Casimir bounds for Mn₁₄ as a polyhedron of 12 triangles and 4 pentagons

All 14 sites are Mn³⁺ (s = 2). H = Σ J Sᵢ·Sⱼ over 28 bonds (model values, cm⁻¹):
J = 20 on the path 1–2–…–14, 1–3, 1–4, 1–8, 2–8, 2–9, 3–5, 4–6, 5–10, 6–13, 7–12, 7–13, 9–11, 10–14, 11–14, 12–14
Bound E₀, the lowest of its 6.1×10⁹ energies, by splitting H into solvable pieces.

Bounds are rounded outwards (lower ones down, upper ones up). Gaps, the slack and its shares come from the printed numbers.

If H is a sum of pieces, E₀ is at least the sum of their lowest eigenvalues. S(A) sums the spins on the sites A, so S(A)² = Σ s(s+1) + 2Σ Sᵢ·Sⱼ. Two such spins of sizes a and b, coupled to c (written a ⊗ b → c), have S(A)·S(B) = [c(c+1) − a(a+1) − b(b+1)]/2. Images are under the 4 symmetries generated by (1 3)(2 4)(5 8)(6 9)(7 10)(11 13)(12 14) and (1 14)(2 11)(3 12)(4 13)(5 7)(8 10).

Minimizing each bond, E₀ ≥ −28×20×2×(2 + 1) = −3360. That would need S₁·S(2,3,4,8) = −4×6 = −24, below its minimum −18.

A star is a site with some of its neighbours. A linear program shares the couplings among stars:
  10 S₁·S(2,3,4,8) ≥ −10×2×(8 + 1) = −180; likewise S₃·S(1,2,4,5), S₁₂·S(7,11,13,14) and S₁₄·S(10,11,12,13)
  10 S₂·S(1,3,8,9) ≥ −10×2×(8 + 1) = −180; likewise S₄·S(1,3,5,6), S₁₁·S(9,10,12,14) and S₁₃·S(6,7,12,14)
  10 S₅·S(3,4,6,10) ≥ −10×2×(8 + 1) = −180; likewise S₇·S(6,8,12,13), S₈·S(1,2,7,9) and S₁₀·S(5,9,11,14)
  10 S₆·S(4,5,7,13) ≥ −10×2×(8 + 1) = −180; likewise S₉·S(2,8,10,11)
Pairs in several pieces get their full J: 2×10 = 20 on 1–2, 1–3, 1–4, 1–8, 2–8, 2–9, 5–6, 5–10 (and pairs equivalent by symmetry). So E₀ ≥ −4×180 − 4×180 − 4×180 − 2×180 = −2520. No weights do better: ⟨Sᵢ·Sⱼ⟩ = −4 on 1–2, 1–8, 2–9, 5–10; −5 on 1–3, 1–4, 2–8, 5–6 (and images) obeys all such inequalities at this energy. But it makes S(1,2,3)² = 18 + 2×(−4 − 2×5) = −10, below its minimum 0.

Adding triangles:
  10 S₁·S(2,4,8) ≥ −10×2×(6 + 1) = −140; likewise S₃·S(2,4,5), S₁₂·S(7,11,13) and S₁₄·S(10,11,13)
  5 S(1,2,3)² ≥ 0; likewise S(1,3,4)², S(11,12,14)² and S(12,13,14)²
  10 S(2,8,9)² ≥ 0; likewise S(4,5,6)², S(6,7,13)² and S(9,10,11)²
  10 S₅·S(3,10) ≥ −10×2×(4 + 1) = −100; likewise S₇·S(8,12), S₈·S(1,7) and S₁₀·S(5,14)
Pairs in several pieces get their full J: 2×10 = 20 on 1–2, 1–3, 1–4, 1–8, 5–10 (and pairs equivalent by symmetry). Subtract the squares' s(s+1) terms, 180×6 = 1080. So E₀ ≥ −4×140 − 4×100 − 1080 = −2040. Bicliques such as S(1,2)·S(3,8) gain nothing.

Any state's mean energy bounds E₀ from above. A collinear state with 3, 6, 8, 10, 12 down frustrates 1–2, 1–4, 2–9, 4–5, 7–13, 9–11, 11–14, 13–14 and gives −20×80 + 8×80 = −960. In a coupled state Sᵢ acts as gᵢS(A) (projection theorem), with g = 1 at first. Joining A to B adds the energy K times the product S(A)·S(B), where K = Σ J gᵢgⱼ over the bonds between them:
  Align S(2,4,11,13) to 8: g = 1/4.
  Align S(5,9,14) to 6: g = 1/3.
  Align S(6,8,12) to 6: g = 1/3.
  S(6,8,12) with S₇, 6 ⊗ 2 → 4: product (20 − 42 − 6)/2 = −14, K = 3×20×(1/3) = 20, energy −280; g scales by (42 − 14)/20 = 7/5 and −2/5.
  S₃ with S(6,7,8,12), 2 ⊗ 4 → 6: product (42 − 6 − 20)/2 = 8, K = 0, energy 0; g scales by (6 + 8)/42 = 1/3 and 2/3.
  S(5,9,14) with S₁₀, 6 ⊗ 2 → 4: product (20 − 42 − 6)/2 = −14, K = 3×20×(1/3) = 20, energy −280; g scales by (42 − 14)/20 = 7/5 and −2/5.
  S₁ with S(5,9,10,14), 2 ⊗ 4 → 6: product (42 − 6 − 20)/2 = 8, K = 0, energy 0; g scales by (6 + 8)/42 = 1/3 and 2/3.
  S(1,5,9,10,14) with S(3,6,7,8,12), 6 ⊗ 6 → 7: product (56 − 42 − 42)/2 = −14, K = 20×(1/3)×(1/3) + 2×20×(14/45)×(1/3) + 3×20×(14/45)×(14/45) = 548/45, energy −7672/45; g scales by 1/2 and 1/2.
  S(1,3,5…10,12,14) with S(2,4,11,13), 7 ⊗ 8 → 1: product (2 − 56 − 72)/2 = −63, K = 4×20×(1/6)×(1/4) + 10×20×(7/45)×(1/4) + 2×20×(−2/15)×(1/4) = 88/9, energy −616.
So E₀ ≤ −2×280 − 7672/45 − 616 = −60592/45, with S = 1.

method | certified E₀ | relative gap to −1537.7
28 bonds | ≥ −3360.0 | 119%
+ 154 stars | ≥ −2520.0 | 64%
+ 12 triangles | ≥ −2040.0 | 33%
+ 10 bicliques | ≥ −2040.0 | 33%
+ mixtures of S(A)², S(B)², S(A)·S(B) on pairs, ≤ 6 connected sites, stars or bicliques (0.5 s) | ≥ −1687.9 | 9.8%
SDP, ⟨O†O⟩ ≥ 0 for O linear in the spins (28 moments, <0.1 s) | ≥ −1971.3 | 28%
SDP, O quadratic (1127 moments, 2 s) | ≥ −1566.5 | 1.9%
collinear | ≤ −960.0 | 38%
coupled | ≤ −1346.4 | 12%
matrix-product state (80 multiplets kept, S = 0, 4 s) | ≤ −1537.7 | 0

Uncertified ⟨Sᵢ·Sⱼ⟩, averaged over images, in the matrix-product state (coupled state in brackets): −2.34 (−2.54) on 1–2, −0.49 (−1.46) on 1–3, −3.97 (−2.54) on 1–4, −3.73 (−3.06) on 1–8, −0.61 (−0.18) on 2–8, −3.21 (−2.45) on 2–9, −2.91 (−3.01) on 5–6, −4.44 (−4.67) on 5–10. The last split's slack, −1537.7 + 2040 = 502.3, divides among its pieces by how far their means in that state (from unrounded correlations) exceed their minima:
piece | mean | minimum | share with images
10 S(2,8,9)² | 45.6 | 0 | 36%
10 S₁·S(2,4,8) | −100.3 | −140 | 32%
5 S(1,2,3)² | 22 | 0 | 18%
10 S₅·S(3,10) | −81.7 | −100 | 15%
Rounding makes the shares total 101%.